The ground-state spin of Mn₁₀ as a supertetrahedron

Sites 1, 2, 3, 4 are Mn³⁺ (s = 2); sites 5…10 are Mn²⁺ (s = 5/2). H = Σ J Sᵢ·Sⱼ over 24 bonds (model values, cm⁻¹):
J = −2 on 1–5, 1–6, 1–7, 2–5, 2–8, 2–9, 3–6, 3–8, 3–10, 4–7, 4–9, 4–10
J = 1 on 5–6, 5–7, 5–8, 5–9, 6–7, 6–8, 6–10, 7–9, 7–10, 8–9, 8–10, 9–10
Without diagonalizing, which total spin from 0 to 23 has the least energy E(S)? M is the total Sᶻ.

Bounds are rounded outwards (lower ones down, upper ones up). Differences and the percentage come from the printed bounds.

Lieb–Mattis fails on the loop 1–5–6–1, with its 1 antiferromagnetic bond. A best collinear state turns 7, 8 down and frustrates 1–7, 2–8, 3–8, 4–7, 5–6, 5–9, 6–10, 9–10, for an energy −195 + 2×65 = −65 and |M| = 13. Others tie with it at |M| = 0.

S(A) sums the spins on the sites A, and a ⊗ b → c gives the sizes of two spins and of their sum. In a coupled state Sᵢ acts as gᵢS(A) (projection theorem), with g = 1 at first. Joining A to B adds the energy K times the product S(A)·S(B), where K = Σ J gᵢgⱼ over the bonds between them:
  Align S(1…5,10) to 13: g = 2/13 for s = 2 and 5/26 for s = 5/2, inner bonds −4×2×5 = −40.
  Align S(6,9) to 5: g = 1/2.
  Align S(7,8) to 5: g = 1/2.
  S(6,9) with S(7,8), 5 ⊗ 5 → 2: product (6 − 30 − 30)/2 = −27, K = 4×1×(1/2)×(1/2) = 1, energy −27; g scales by 1/2 and 1/2.
  S(1…5,10) with S(6,7,8,9), 13 ⊗ 2 → 15: product (240 − 182 − 6)/2 = 26, K = −8×2×(2/13)×(1/4) + 8×1×(5/26)×(1/4) = −3/13, energy −6.
So min E ≤ −40 − 27 − 6 = −73, with S = 15. A matrix-product state certifies E(13) ≤ −75.179. Any sector with a lower bound above that is out.

Split H − 15M into solvable pieces, whose minima add up to a lower bound. M′ is a piece's own M:
  −2 S₁·S₅ is least at 2 ⊗ 5/2 → 9/2: 2×(−5) = −10; likewise S₁·S₆, S₁·S₇, S₂·S₅, S₂·S₈, S₂·S₉, S₃·S₆, S₃·S₈, S₃·S₁₀, S₄·S₇, S₄·S₉ and S₄·S₁₀
  0.5 S(5,6,8)² − 7.5M′ is least at spin 13/2: 0.5×48.75 − 7.5×(13/2) = −24.375; likewise S(5,7,9)², S(6,7,10)² and S(8,9,10)²
The pieces' fields total 0 on 1, 2, 3, 4; 2×7.5 = 15 on 5…10. The field missing on single spins costs at most 4×15×2 = 120. Subtract the squares' s(s+1) terms, 52.5. The sum is −12×10 − 4×24.375 − 120 − 52.5 = −390, so at M = S, E(S) ≥ −390 + 15S. That reaches −75.179 at S ≈ 20.99, and excludes S ≥ 21.

A moment bound minimizes ⟨H⟩ requiring only ⟨O†O⟩ ≥ 0 for spin polynomials O of a given degree (at degree 3, scalars and vectors on connected sites), and that S² acts as S(S+1) in the moments used. Optimality adds two facts about a sector's lowest state: ⟨[H, Sᵢ·Sⱼ×Sₖ]⟩ = 0, and ⟨[O, [H, O]]⟩ ≥ 0 for O = Σ c Sᵢ·Sⱼ. Certified bounds on E(S) (costs are for S = 8), with a dash where one wasn't run:
S | multiplets | degree 1 (5 moments, <0.1 s) ≥ | degree 2 (69, <0.1 s) ≥ | + optimality (69, 0.1 s) ≥ | + degree 3 (543, 2 s) ≥ | trial ≤
0 | 41,200 | −100.501 | −77.001 | −76.978 | – | –
1 | 119,340 | −100.501 | −77.001 | −76.986 | – | –
2 | 185,400 | −100.501 | −77.001 | −76.993 | – | −74.463
3 | 233,500 | −100.501 | −77.001 | −76.998 | – | −74.563
4 | 260,520 | −100.501 | −77.001 | −77.000 | – | −74.596
5 | 266,360 | −100.501 | −77.001 | −77.001 | −75.950 | −74.659
6 | 253,626 | −100.501 | −77.001 | −77.001 | −75.999 | −74.650
7 | 226,854 | −100.501 | −77.001 | −77.001 | −76.040 | −74.674
8 | 191,495 | −100.501 | −77.001 | −77.001 | −76.072 | −74.751
9 | 152,915 | −100.501 | −77.001 | −77.001 | −76.093 | −74.687
10 | 115,605 | −100.501 | −77.001 | −77.001 | −76.101 | −74.619
11 | 82,713 | −100.501 | −77.001 | −77.001 | −76.094 | −74.663
12 | 55,926 | −100.501 | −77.001 | −76.992 | – | −74.829
13 | 35,646 | −100.501 | −76.984 | −76.933 | – | −75.179
14 | 21,340 | −100.501 | −76.813 | −76.744 | – | –
15 | 11,940 | −100.501 | −76.335 | −76.271 | – | −73.000
16 | 6201 | −100.501 | −75.356 | −75.300 | – | –
17 | 2961 | −100.501 | −73.692 | – | – | –
18 | 1283 | −100.501 | −71.216 | – | – | –
19 | 495 | −100.501 | −67.857 | – | – | –
20 | 165 | −100.097 | −63.576 | – | – | –
21 | 45 | −98.699 | −58.347 | – | – | –
The spins not listed are already excluded.

Degree 1 removes none; degree 2 removes S = 17 to 20; optimality removes none; degree 3 removes none. E(13) is enclosed to 1.754 cm⁻¹ (2.3% of 75.179). The bounds don't decide among S = 0 to 16. The trial energy for S = 12 is 0.35 cm⁻¹ above that for 13, and E(12) is enclosed to 2.163.